Size consistency of a 2-RDM bound: the out-of-plane π electrons of nitrous oxide with its N1–N2–O angle at 125°, far from 5 electrons in 4 orbitals of the radical anion of cyclobutanone

A. Nitrous oxide (N₂O, SMILES [N-]=[N+]=O, with its heavy atoms numbered from the left), with its N1–N2–O angle set to 125°. Bond lengths in Å: N1–N2 1.11; N2–O 1.15. We keep 4 electrons in 3 atom-centred combinations of RHF/cc-pVDZ orbitals, and freeze the other 18. They are 1 = p(N1), 2 = p(N2), 3 = p(O).

B. C₄H₆O⁻, the radical anion of cyclobutanone (SMILES O=C1CCC1, with its heavy atoms numbered from the left). Bond lengths in Å: O–C2 1.30; C2–C5 1.54. We keep 5 electrons in 4 atom-centred combinations of ROHF/6-31G* orbitals of the doublet, and freeze the other 34. They are 4 = sp(C2→C5), 5 = sp(C5→C2), 6 = p(O), 7 = p(C2).

H = Σ h_pq E_pq + ½ Σ (pq|rs)(E_pq E_rs − δ_qr E_ps), where E_pq = a_p†a_q + b_p†b_q, and a and b annihilate up and down electrons. Our bounds are for this finite model, defined by these rounded integrals, with h_pq = h_qp, (pq|rs) = (qp|rs) = (rs|pq) and all others zero. All energies are in millihartree.
h11 = −1631, h22 = −1878, h33 = −1808, h44 = −1907, h55 = −1593, h66 = −1668, h77 = −1647, h12 = −206, h13 = 14, h23 = −178, h45 = −445, h46 = 9, h47 = −7, h56 = −8, h57 = 24, h67 = −145
(11|11) = 739, (11|22) = 413, (11|33) = 255, (22|22) = 791, (22|33) = 405, (33|33) = 806, (44|44) = 810, (44|55) = 487, (44|66) = 341, (44|77) = 553, (55|55) = 759, (55|66) = 238, (55|77) = 349, (66|66) = 738, (66|77) = 322, (77|77) = 537
(12|12) = 8, (13|13) = 1, (23|23) = 6, (45|45) = 15, (46|46) = 2, (47|47) = 57, (56|56) = 1, (57|57) = 6, (67|67) = 5
(11|13) = 9, (11|23) = −8, (22|12) = −8, (22|13) = −2, (22|23) = −9, (33|12) = −7, (33|13) = 8, (33|23) = −1, (44|45) = 25, (44|46) = 13, (44|47) = −15, (44|57) = 2, (44|67) = −1, (55|45) = 20, (55|46) = 6, (55|47) = −11, (55|56) = 1, (55|57) = −15, (55|67) = −4, (66|45) = −10, (66|46) = 6, (66|47) = −18, (66|56) = −6, (66|57) = 7, (66|67) = 20, (77|45) = 3, (77|46) = 2, (77|47) = 7, (77|57) = 12, (77|67) = 1
(12|13) = −1, (12|23) = −1, (13|23) = −1, (45|57) = −2, (45|67) = −1, (46|47) = −4, (46|56) = −1, (46|57) = −1, (47|56) = −1, (47|57) = 5, (47|67) = −4, (56|57) = −1

A and B are so far apart that they don't interact, but we treat them as one system, so N = 9. Does the error of a lower bound add over the two, and how cheaply can we bound the energy E of the lowest doublet to within 0.15, using no density matrix that covers a whole molecule? The variational 2-RDM (two-electron reduced density matrix) lower bound, or bootstrap, is a semidefinite program. Its unknowns are the one- and two-body moments (expectation values), and it minimizes ⟨H⟩ under conditions that the true state meets. The moments that it finds, the minimizer, need not be those of any state. They can be taken real, and averaged over spin rotations, the changes of orbitals' signs that leave H unchanged and a common phase of A's orbitals. For an open shell, averaging over rotations makes the program smaller but the bound weaker. We start with the sum rules ⟨N⟩ = 9, ⟨E_pq N⟩ = 9⟨E_pq⟩ and ⟨S²⟩ = ¾, and with ⟨O†O⟩ ≥ 0 for every O that removes two electrons (the P condition), adds two (Q) or moves one (G). At each step we try further conditions, going on to larger ones, up to a limit, if none gains much. We shortlist them by their results, and from that list keep the cheapest that meets the target, or else the cheapest that gains at least two thirds as much as the best.

For orbital 1, say, α1 = a1†a1, β1 = b1†b1, α1′ = 1 − α1, n1 = E11, m1 = 2 − n1, q1 = n1 − 1, S1 is its spin, and z1 and s1 project on zero and single occupation. A configuration lists the number of electrons in each orbital. The upper bound comes from a trial state, here the lowest doublet eigenvector, at −10484.085. Its main configurations, with their weights rounded down, are 1121121 16.0%, 2111121 7.7%, 1211121 7.2%, 1120221 7.1%, 2021121 7.0%, 1121112 5.9%. Numbers are computed in floating point unless they are called proved. Proved bounds are rounded outwards. Unproved energies and gains can be off by 1 in their last digit, as we round them so that they add up. Working uses the printed numbers, an expectation value given without working uses the unrounded moments, and a 0 may be a small number rounded.

The best way to share the electrons is A with 4 electrons and spin 0, at −5062.440, and B with 5 electrons and spin ½, at −5421.645. On each alone, P, Q and G leave gaps of 0.000 and 0.712, which add up to 0.712. H has no terms that link A and B, so equally good minimizers can differ in the moments that do, and a difference or violation there may cost no energy.

Step 1. P, Q and G give −10485.644, which leaves a gap of 1.559. We show a few of the moments, rounded, in units of 10⁻⁴. We mostly pick ones that differ a lot from the trial state's, or that a test below depends on.
moment | meaning | trial state | minimizer
q1 | excess electrons in p(N1) of A | 3206 | 3229
q2 | excess electrons in p(N2) of A | 712 | 752
s5 | sp(C5→C2) of B singly occupied | 5738 | 5757
S4·S7 | spin correlation of sp(C2→C5) of B and p(C2) of B | 145 | 226
S5·S7 | spin correlation of sp(C5→C2) of B and p(C2) of B | −148 | −221
E74² | a pair from sp(C2→C5) of B to p(C2) of B | −48 | −131
E74E75 | electrons from sp(C2→C5) of B to p(C2) of B and from sp(C5→C2) of B to p(C2) of B | 59 | 142
Against the trial state, the minimizer changes the terms of H that move no electrons by −4.51. Among the others, it saves most on moving a pair from sp(C2→C5) of B to p(C2) of B (−0.47), then an electron from p(O) of B to p(C2) of B (−0.46), then an electron from p(O) of B to sp(C2→C5) of B (−0.21).

From the trial state to the minimizer, A's mean number of electrons goes 4.0000 → 4.0065, its variance 0.0000 → 0.0009 and its squared spin 0.0000 → 0.0090. A's energy changes by +0.99095, and B's by −2.54947.

To find the numbered tests, we scan thousands of simple inequalities at the minimizer, and pick a few that it breaks, favouring short ones with a large estimated gain.

(1) X = q1 + q2 − m3, the electrons in molecule A less 4, takes integer values, so X² ≥ X.
⟨X⟩ = ⟨q1 + q2 − m3⟩ = 3229 + 752 − 3916 = 65
⟨X²⟩ = ⟨2 + m3 − s1 − s2 + 2 z3 + 2 q1q2 − 2 q1m3 − 2 q2m3⟩ = 20000 + 3916 − 5714 − 5834 + 2(115) + 2(−2123) − 2(2141) − 2(2030) = 10
⟨½X(X − 1)⟩ = ½(10) − ½(65) = −27.5, which is impossible. The trial state gives 0.

Erdahl's T1 condition is ⟨O†O + OO†⟩ ≥ 0 for any sum O of products of three annihilators. The three-body terms cancel.
(2) This tests the amplitude for moving an electron from sp(C2→C5) of B to sp(C5→C2) of B with the T1 operators u = a4a5b5, v = a4b4a5 and w = a4a7b7, writing (u,v) for ⟨u†v + vu†⟩.
(u,u) = ⟨α4α5β5 + α4′α5′β5′⟩ = ⟨1 − α4 − α5 − β5 + α4α5 + α4β5 + α5β5⟩ = 61
(v,v) = ⟨α4β4α5 + α4′β4′α5′⟩ = ⟨1 − α4 − β4 − α5 + α4β4 + α4α5 + β4α5⟩ = 69
(w,w) = ⟨α4α7β7 + α4′α7′β7′⟩ = ⟨1 − α4 − α7 − β7 + α4α7 + α4β7 + α7β7⟩ = 1182
(u,v) = ⟨b5†b4 − b5†b4α4 − b5†b4α5⟩ = −64
(u,w) = ⟨a7†b7†b5a5⟩ = −54
(v,w) = ⟨−a7†b7†b4a5⟩ = −71
For O = 12u + 11v + w, (O,O) = 144(61) + 121(69) + 1182 + 264(−64) + 24(−54) + 22(−71) = −1439, which is impossible. The trial state gives 380.

T2 is like T1, but for products of a creator followed by two annihilators. T2′ extends T2 by letting each of its two squares add its own single annihilators, on any of the same orbitals, to O. Braces limit O to some orbitals. Three sets in braces give the orbitals for each of O's three factors. Doublet or quartet limits O to that spin. We can ask that a few orbitals have a positive reduced density matrix, with only the electron numbers and spins that the other orbitals can complete. Its higher moments are new unknowns, shared with any other condition on those orbitals.
A condition's cost is its number of Lagrange multipliers: one for an equation or inequality, and r(r + 1)/2 for each spin block with r rows, which makes 3724 for P, Q and G. Its least eigenvalue is that of its matrix at the current minimizer, in the moments' units, with a row for each distinct product of operators. Its gain is the rise in the bound when we add it and solve again. A density matrix has a row for each allowed state. Higher moments are chosen to make the least eigenvalue as large as possible, even where kept conditions share them.
We usually include T1 or T2 on one whole molecule, drawn at random. To search for good orbitals for another condition, we estimate the gains of many choices, solve with up to three of the most promising, and list the best. Other candidates may just take the orbitals of a numbered test. In all we solve with 11 conditions, and list 7.
condition | cost | least eigenvalue | gain
(1) alone | 1 | – | 0.481
T1 on {1,2,3} | 37 | −17 | 0.537
density matrix of {4,5,7} | 104 | −1.8 | 0.385
T2′ on {4,5,6,7}†{5}{4,5} | 220 | −11 | 0.209
T1 on {4,5,6,7} | 220 | −25 | 0.995
quartet T2 on {4,5,6,7} | 300 | −11 | 0.591
T2 on {5,6,7}†{5,6}{4,6,7} | 681 | −19 | 0.431
We keep T1 on {4,5,6,7}, and the gap falls to 0.564.

Step 2. The unit is now 10⁻⁵.
moment | meaning | trial state | minimizer
s2 | p(N2) of A singly occupied | 58160 | 58256
m6q7 | holes in p(O) of B times excess electrons in p(C2) of B | 26918 | 27062
S4·S6 | spin correlation of sp(C2→C5) of B and p(O) of B | 89 | −178
S5·S6 | spin correlation of sp(C5→C2) of B and p(O) of B | −132 | 40
E76 | an electron from p(O) of B to p(C2) of B | 45547 | 45637

A's mean number of electrons goes 4.0000 → 4.0014, its variance 0.0000 → 0.0002 and its squared spin 0.0000 → 0.0020. A's energy changes by +0.03604, and B's by −0.60050.

(3) X = α1 + β1 + α2 + β2 − α3′ − 2 takes integer values, so X(X − 1) ≥ 0.
⟨½X(X − 1)⟩ = ⟨3 − 2 α1 − 2 β1 − 2 α2 − 2 β2 + 3 α3′ + α1β1 + α1α2 + β1α2 + α1β2 + β1β2 − α1α3′ − β1α3′ + α2β2 − α2α3′ − β2α3′⟩ = −36, which is impossible. The trial state gives 0.

(4) X = m6 − q7, or 3 less the electrons in p(O) of B and p(C2) of B, takes integer values, so X² ≥ X.
⟨X⟩ = ⟨m6 − q7⟩ = 28253 − 25467 = 2786
⟨X²⟩ = ⟨1 + m6 + 2 z6 − s7 − 2 m6q7⟩ = 100000 + 28253 + 2(41) − 71454 − 2(27062) = 2757
⟨½X(X − 1)⟩ = ½(2757) − ½(2786) = −14.5, which is impossible. The trial state gives 11.7. Mixing in 14.5/26.2 ≈ 55% of the trial state would repair it, so alone it can close at most that much of the gap.

We solve with 12 conditions, and list 7.
condition | cost | least eigenvalue | gain
(4) alone | 1 | – | 0.007
(3) alone | 1 | – | 0.189
density matrix of {6,7} | 15 | −1.9 | 0.007
T1 on {1,2,3} | 37 | −59 | 0.230
quartet T2 on {4,5,6,7} | 300 | −49 | 0.197
T2 on {5,6,7}†{4,5}{4,6,7} | 681 | −38 | 0.127
T2′ on {4,5,6,7}†{4}{4,5,6,7} | 744 | −73 | 0.194
We keep (3) alone, and the gap falls to 0.375.

Step 3.
moment | meaning | trial state | minimizer
S4·S6 | spin correlation of sp(C2→C5) of B and p(O) of B | 89 | −102
S5·S6 | spin correlation of sp(C5→C2) of B and p(O) of B | −132 | −27
S5·S7 | spin correlation of sp(C5→C2) of B and p(C2) of B | −1484 | −1717
E46 | an electron from p(O) of B to sp(C2→C5) of B | −5784 | −6000
E76 | an electron from p(O) of B to p(C2) of B | 45547 | 45622

A's mean number of electrons goes 4.0000 → 4.0009, its variance 0.0000 → 0.0005 and its squared spin 0.0000 → 0.0012. A's energy changes by +0.149, and B's by −0.524.

(5) X = α4 + α5 + α7 − α6′ − 1 takes integer values, so X(X − 1) ≥ 0.
⟨½X(X − 1)⟩ = ⟨1 − α4 − α5 + 2 α6′ − α7 + α4α5 − α4α6′ + α4α7 − α5α6′ + α5α7 − α6′α7⟩ = 100000 − 45556 − 55767 + 2(14098) − 62728 + 1334 − 6259 + 28527 − 8178 + 34480 − 14087 = −38, which is impossible. The trial state gives 0.

We solve with 11 conditions, and list 5.
condition | cost | least eigenvalue | gain
(5) alone | 1 | – | 0.142
T1 on {1,2,3} | 37 | −32 | 0.041
quartet T2 on {4,5,6,7} | 300 | −52 | 0.260
T2 on {5,6,7}†{4,5}{4,6,7} | 681 | −41 | 0.178
T2′ on {4,5,6,7}†{5}{4,5,6,7} | 744 | −87 | 0.174
The last addition has raised the gain of quartet T2 on {4,5,6,7} from 0.197 to 0.260. We keep quartet T2 on {4,5,6,7}, and the gap falls to 0.115.

In place of our additions, the density matrices of {1,2,3} and {4,5,6,7} would treat each molecule exactly, cost 951 and leave 0.000. Since H conserves A's number of electrons, we could also fix it with further sum rules, and take the least of the bounds for all possible numbers. For those nearest the trial state's, P, Q and G alone then give −9609.294 for 3, −10484.799 for 4 and −10275.538 for 5.

Our three additions cost 521, and meet the target. Leaving out each addition in turn would lose 0.592, 0.252 and 0.260. For comparison, P, Q and G would leave 0.334 with all of T1 at a cost of 6958, or 0.182 with all of T2′ at a cost of 74781.

For the member of the multiplet with Sz = S, which S₊ annihilates, instead of the average over rotations, P, Q and G alone would cost 10675 and leave an energy gap of 0.529.

For the conditions that we kept, the Lagrange multipliers write H as a constant plus terms with nonnegative expectation values (a sum-of-squares certificate, too long to print). Rounding them and the trial state, checking in exact arithmetic and rounding the result outwards proves −10484.200 ≤ E ≤ −10484.084.
Evaluating the certificate in the trial state shows where the remaining gap is, rounded so as to add up: 0.016 in Q, 0.024 in G, 0.037 in T1 on {4,5,6,7} and 0.038 in quartet T2 on {4,5,6,7}. The other conditions have under 0.001 each.